Exactly solvable pieces for the SU(3) Heisenberg model on a modulated body-centred cubic lattice, J = (1, 1/3, 1/2, 1)

SU(3) spins, each with three colours, sit on an infinite body-centred cubic lattice with a periodic pattern of couplings. Its 3D cell has four sites (A1, A2, B1, B2), and B1(−1,−1,0) is B1 shifted by (−1,−1,0) cells. Each cell's 16 bonds form four symmetry classes:
class 1, J₁ = 1: A1–B1(−1,−1,0), A1–B2(−1,0,1), A2–B1, A2–B2 (making chains)
class 2, J₂ = 1/3: A1–B1, A1–B2, A2–B1(−1,0,−1), A2–B2(−1,1,0) (making chains)
class 3, J₃ = 1/2: A1–B1(0,−1,0), A1–B2(0,0,1), A2–B1(−1,0,0), A2–B2(−1,0,0) (making chains)
class 4, J₄ = 1: A1–B1(−1,0,0), A1–B2(−1,0,0), A2–B1(0,0,−1), A2–B2(0,1,0) (making chains)
H = Σ J Pᵢⱼ counts each bond once, and Pᵢⱼ swaps two sites' colours. Bound the ground-state energy per site, e.

Decimal bounds are rounded outwards (lower ones down, upper ones up). Gaps and percentages come from the printed numbers.

Let pₖ be the mean of ⟨P⟩ over class k. The classes have 1, 1, 1 and 1 bonds per site, so e = p₁ + (1/3)p₂ + (1/2)p₃ + p₄. An operator inequality on a small piece, averaged over its symmetry copies, constrains p₁, p₂, p₃ and p₄ in any state. Minimizing e under such constraints gives a lower bound. A piece's sites are numbered as listed. The sum C of all swaps within a set equals Σ (column − row) over the boxes of its Young diagram, which has at most three rows, and subsets' diagrams combine by the Littlewood–Richardson rule. Diagrams are given by row lengths, in the order of the C terms.

Single bonds allow −1 ≤ p₁, p₂, p₃, p₄ ≤ 1, so e ≥ −17/6, with the optimum p = (−1, −1, −1, −1).

Stars.
(a) On the four-arm star {A1, B1(−1,0,0), B2(−1,0,0), B1(−1,−1,0), B2(−1,0,1)}, P₁₂+P₁₃+P₁₄+P₁₅ = C(1…5) − C(2…5) has minimum −2, at [2,2,1] [2,2] (C = −2, 0) and [3,1,1] [3,1] (C = 0, 2), and next −1, at [4,1] [4] (C = 5, 6). Its bonds 1–4, 1–5 (class 1) and 1–2, 1–3 (class 4) give 2p₁ + 2p₄ ≥ −2, which the last optimum's −4 violates.
(b) On the six-arm star {A1, B1, B2, B1(−1,0,0), B2(−1,0,0), B1(−1,−1,0), B2(−1,0,1)}, P₁₂+P₁₃+P₁₄+P₁₅+P₁₆+P₁₇ = C(1…7) − C(2…7) has minimum −2, at [3,3,1] [3,3] (C = 1, 3), [4,2,1] [4,2] (C = 3, 5) and [5,1,1] [5,1] (C = 7, 9), and next −1. Its bonds 1–6, 1–7 (class 1), 1–2, 1–3 (class 2) and 1–4, 1–5 (class 4) give 2p₁ + 2p₂ + 2p₄ ≥ −2, which the last optimum's −6 violates.
(c) The six-arm star {A1, B1(−1,0,0), B1(0,−1,0), B2(−1,0,0), B2(0,0,1), B1(−1,−1,0), B2(−1,0,1)} has the levels of (b). Its bonds 1–6, 1–7 (class 1), 1–3, 1–5 (class 3) and 1–2, 1–4 (class 4) give 2p₁ + 2p₃ + 2p₄ ≥ −2, which the last optimum's −6 violates.
By (a), (b) and (c), e = (1/12)(2p₁ + 2p₄) + (1/6)(2p₁ + 2p₂ + 2p₄) + (1/4)(2p₁ + 2p₃ + 2p₄) ≥ −1/6 − 1/3 − 1/2 = −1, now at p = (0, 0, 0, −1).

Complete multipartite pieces.
(d) On the square {A1, A2, B1, B2} (opposite corners first), P₁₃+P₁₄+P₂₃+P₂₄ = C(1…4) − C(3,4) − C(1,2) has minimum −2, at [2,1,1] [2] [1,1] (C = −2, 1, −1) and [2,2] [2] [2] (C = 0, 1, 1), up to swapping like groups of sites, and next 0, for example at [2,1,1] [1,1] [1,1] (C = −2, −1, −1). Its bonds 2–3, 2–4 (class 1) and 1–3, 1–4 (class 2) give 2p₁ + 2p₂ ≥ −2, which the last optimum's 0 satisfies.
They gain nothing, as p = (0, 0, 0, −1) still satisfies all 15 inequalities kept for these pieces. The others aren't listed here.

Trial states give upper bounds.
A group of n sites, antisymmetrized in n colours, has P = −1 inside. Between groups of n and m sites with s colours in common, ⟨P⟩ = s/(nm).
Colour {A1, B2(−1,0,1)} with 1,2, {A2, B1(0,0,−1)} with 1,2, {B1, A2(0,0,1)} with 1,3 and {B2, A1(1,0,−1)} with 1,3, and repeat by (1,0,0), (0,1,0) and (0,0,2). Then p₁ = (2 × (−1) + 6 × 1/4)/8 = −1/16, p₂ = (6 × 1/4 + 2 × 1/2)/8 = 5/16, p₃ = (6 × 1/4 + 2 × 1/2)/8 = 5/16 and p₄ = (2 × (−1) + 6 × 1/4)/8 = −1/16, so e ≤ 13/96 < 0.1355.
Colour {A1, A1(0,0,1), B2(−1,0,1)} with 1,2,3, {A2, B1, B1(0,0,−1)} with 1,2,3, {B2, A2(0,−1,0), B1(0,−1,0)} with 1,2,3 and {A1(1,0,0), B2(0,0,1), A2(0,−1,1)} with 1,2,3, and repeat by (1,1,−1), (1,0,1) and (1,−1,0). Then p₁ = (4 × (−1) + 8 × 1/3)/12 = −1/9, p₂ = 1/3, p₃ = 1/3 and p₄ = (4 × (−1) + 8 × 1/3)/12 = −1/9, so e ≤ 1/18 < 0.0556.
Random colours have e = 17/18, and the second state gains 8/9 on that.

Each row keeps the pieces above it, except in the last column. Gaps run from the exact fractions above to the 1/18 of the second state, relative to that gain.
pieces added | inequalities kept for these pieces (the strongest for each left side) | e ≥ | gap | e ≥ from these and single bonds
single bonds | 8 | −2.8334 | 325% | −2.8334
stars | 39 | −1.0000 | 119% | −1.0000
complete multipartite pieces | 15 | −1.0000 | 119% | −1.4167
The last column also rests on:
  2p₃ + 2p₄ ≥ −2, from equal weights on the square {A1, A2, B1(−1,0,0), B2(−1,0,0)} (opposite corners first)
  2p₁ + 2p₃ ≥ −2, from equal weights on the square {A1, A1(1,0,0), B1(0,−1,0), B2(0,0,1)} (opposite corners first)
  2p₁ + 2p₄ ≥ −2, from equal weights on the square {A1, A2(−1,0,0), B1(−1,0,0), B2(−1,0,0)} (opposite corners first)
  for complete multipartite pieces, e = (1/6)(2p₁ + 2p₂) + (5/24)(2p₃ + 2p₄) + (1/24)(2p₁ + 2p₃) + (7/24)(2p₁ + 2p₄) ≥ −1/3 − 5/12 − 1/12 − 7/12 = −17/12
Of the inequalities kept in all rows together, 47 aren't printed above, as no bound in the table needs them.

So −1.0000 ≤ e ≤ 0.0556. The second state leaves slack 14/9 in (a), 20/9 in (b) and 20/9 in (c). Multiplied by 1/12, 1/6 and 1/4, that is 12%, 35% and 53% of the gap of 19/18.

Varying J₄ alone also uses:
  2p₁ + 2p₃ ≥ −2, from equal weights on the four-arm star {A1, B1(0,−1,0), B2(0,0,1), B1(−1,−1,0), B2(−1,0,1)}
The bound is then a broken line:
J₄ | optimal p | e ≥
0 to 1 | (−1, 0, 0, 0) | −1
1 to 2 | (0, 0, 0, −1) | −J₄